Adsorption–desorption dynamics of a lattice gas with excluded distances

Each site of an infinite chain is empty (0) or holds a particle (1). There may be no pair of particles at distance 2. A configuration's weight has a factor 1/2 for each pair of particles at distance 1. A particle leaves at rate 1, and an empty site fills at the rate new weight/old weight. Bound the generator's gap Δ in equilibrium.

All bounds are rounded outwards (lower ones down, upper ones up). The percentage width comes from the printed bounds, as does the percentage after “at least”, which is rounded down.

Minus the generator is H = Σhᵢ, where hᵢ flips site i (the dot), and is a projector times the sum g of its two rates:
context | 0 → 1 | 1 → 0 | g
00·00 | 1 | 1 | 2
00·10 01·00 | 1/2 | 1 | 3/2
Elsewhere its value is forced.
The moves connect all fillings of 3 or more sites, so only constants are invariant.

Path coupling gives Δ ≥ κ if a one-site difference between two copies always heals faster, by κ, than it spreads. It spreads to a neighbour at the difference of that neighbour's two flip rates. The worst contexts, one for each net rate:
context | healing rate | spreading rates at offsets −2,−1,1,2 | net
0100·0011 | 2 | 1/2, 0, 0, 0 | 3/2
0001·0001 | 3/2 | 1/2, 0, 0, 0 | 1
0000·0011 | 2 | 1, 1/2, 0, 0 | 1/2
0000·0001 | 2 | 1, 1/2, 1/2, 0 | 0
0000·0000 | 2 | 1, 1/2, 1/2, 1 | −1
So it fails.

On 2 free sites (in parentheses) between fixed ones, the nonzero blocks of H are
00(00,01,10,11)00: [[4,−2,−2,0], [−2,3,0,−1], [−2,0,3,−1], [0,−2,−2,4]]/2, eigenvalues 0, 3/2, 2, 7/2
00(00,10)01 (and 1 more with this spectrum): [[1,−1], [−1,1]], eigenvalues 0, 2
00(00,01)10 (and 3 more with this spectrum): [[1,−1], [−2,2]]/2, eigenvalues 0, 3/2

On 3 free sites, the nonzero blocks of H are
00(000,001,010,011,100,110)00: [[6,−2,−2,0,−2,0], [−2,3,0,−1,0,0], [−2,0,4,−1,0,−1], [0,−2,−2,4,0,0], [−2,0,0,0,3,−1], [0,0,−2,0,−2,4]]/2, characteristic polynomial x(x − 1)(2x − 5)²(x² − 6x + 7), eigenvalues 0, 1, 3 − √2, 5/2 (×2), 3 + √2
00(000,010,100,110)01 (and 1 more with this spectrum): [[4,−2,−2,0], [−2,3,0,−1], [−2,0,3,−1], [0,−2,−2,4]]/2, eigenvalues 0, 3/2, 2, 7/2
00(000,001,100)10 (and 1 more with this spectrum): [[3,−1,−2], [−2,2,0], [−2,0,2]]/2, eigenvalues 0, 1, 5/2
00(000,100)11 (and 2 more with this spectrum): [[1,−1], [−1,1]], eigenvalues 0, 2
01(000,100)01 (and 3 more with this spectrum): [[1,−1], [−2,2]]/2, eigenvalues 0, 3/2
01(000,001,100)10: [[2,−1,−1], [−2,2,0], [−2,0,2]]/2, eigenvalues 0, 1, 2

A short certificate, checked exactly, is M = 0.5{h₁,h₂} + 0.5{h₂,h₃} + {h₁,h₃} + ΣᵢΣ_P aᵢ(P) g(P) Pᵢ ≥ 0, where h = Σg(P) P, with one projector P for each context:
context | g | a₁, a₂, a₃ | g − Σa
00·00 | 2 | 0.91, 0.02, 0.91 | 0.16
00·10 | 3/2 | 0.72, 0.07, 0.55 | 0.16
01·00 | 3/2 | 0.55, 0.07, 0.72 | 0.16
The anticommutators have total weight 1 at each distance up to 2, as in H², and farther terms commute and have products ≥ 0. So the translates of M add up to at most H² − 0.16H, and Δ ≥ 0.16.

The transfer matrix on 00, 01, 10, 11 is [[2,2,0,0], [0,0,2,1], [2,0,0,0], [0,0,2,0]]/2. From 2x⁴ − 2x³ − 2x − 1 = 0 its top eigenvalue is 1.550, with left vector (1, 0.6450, 0.5503, 0.2080) and right (1, 0.5503, 0.6450, 0.4161). Unrounded, these give P(000) = 0.359, P(001) = 0.198, P(010) = 0.149, P(011) = 0.048, P(100) = 0.198, P(110) = 0.048.

Upper bounds. A test function Σₓe^(ikx)uₓ gives Δ ≤ f/S, its Dirichlet form over its variance, per site. Below, [w] is 1 where the string w occurs and 0 elsewhere. For u = [0] at k = π/2, f sums probability × rate × |change|² over one direction of each move that contributes: (1→0) 0.246 × 1 × 1. S is the Fourier sum of the covariances at all distances, and both come from unrounded values. The best few distinct bounds from each length of string, with k the best multiple of π/2 or π/3 for each u:
u | mean | covariance at distance 0, 1, … | k | S | f | Δ ≤
[0] | 0.754 | 0.185, −0.0122, −0.0604 | π/2 | 0.361 | 0.246 | 0.682
[00] | 0.557 | 0.247, 0.0492, −0.0782 | π/2 | 0.485 | 0.395 | 0.815
[01] | 0.198 | 0.159, −0.0390, −0.0390 | π/2 | 0.2705 | 0.2458 | 0.909
[001] | 0.198 | 0.159, −0.0390, −0.0390 | π/2 | 0.2705 | 0.2458 | 0.909
[010] | 0.149 | 0.127, −0.0223, −0.0223 | 2π/3 | 0.204 | 0.246 | 1.21
[0010] | 0.149 | 0.127, −0.0223, −0.0223, 0.0178 | 2π/3 | 0.204 | 0.246 | 1.21
Optimizing u on 3, 4, 5, 7, 9 sites (2, 3, 6, 15, 40 parameters, 0.06 s) gives Δ ≤ 0.667, 0.663, 0.6406, 0.6402, 0.6402 at k = 25π/48.

Lower bounds. Let εₘ be the least nonzero level of m consecutive terms with the worst fixed boundary. Terms more than 2 apart commute, so their products are ≥ 0, and ‖h‖ ≤ 2. Squaring the block and adding its translates, as Knabe did, then gives Δ ≥ (mεₘ − 2² × 2)/(m − 2), which no length below makes positive. More flexibly, a semidefinite program makes Σᵢⱼhᵢhⱼ/(m − |i − j|) − γΣhᵢ/m + Y⊗1 − 1⊗Y ≥ 0 on the block, where Y acts on the excited states of m − 1 terms, within each class of strings that they connect. Over all translates Y cancels and only distant products are missing, so H² ≥ γH and Δ ≥ γ.
m | largest matrix | εₘ ≥ | that boundary | unknowns in Y | γ | seconds
3 | 6 | 1 | 00…00 | 12 | 0.194 | 0.04
4 | 9 | 0.9023 | 00…00 | 43 | 0.257 | 0.05
5 | 15 | 0.8382 | 01…10 | 130 | 0.585 | 0.07
6 | 25 | 0.8021 | 00…00 | 371 | 0.604 | 0.1
7 | 40 | 0.7839 | 01…10 | 1020 | 0.6354 | 0.5
8 | 64 | 0.7514 | 00…00 | 2754 | 0.6382 | 5
9 | 104 | 0.7460 | 01…10 | 7344 | 0.6386 | 47

What mattered at m = 7. Each version of that inequality is limited by a worst block state (uncertified), whose products at distance 0, 1, … add up to about the best γ, in units of its energy. With Y = 0 it has 15, <1, 35, <1, 35, <1, 15% of its energy on successive terms, whereas Y forces equal shares.
version | % of its energy in the leading contexts | products by distance | γ
Y = 0 | 00·00: 61.2, 00·10: 19.4, 01·00: 19.4 | 1.806, −0.021, −1.426, 0.011, 0.063, 0.001, ≈0 | 0.433
no products beyond distance 2 | 00·00: 60, 00·10: 20, 01·00: 20 | 1.796, −0.063, −1.324 | 0.409
full | 00·00: 59.2, 00·10: 20.4, 01·00: 20.4 | 1.796, −0.054, −1.182, 0.013, 0.062, 0.0002, 0.0001 | 0.6354

So 0.6386 ≤ Δ ≤ 0.6402, a width of 0.25% of the upper bound. The level ε₉ exceeds Δ by at least 16%.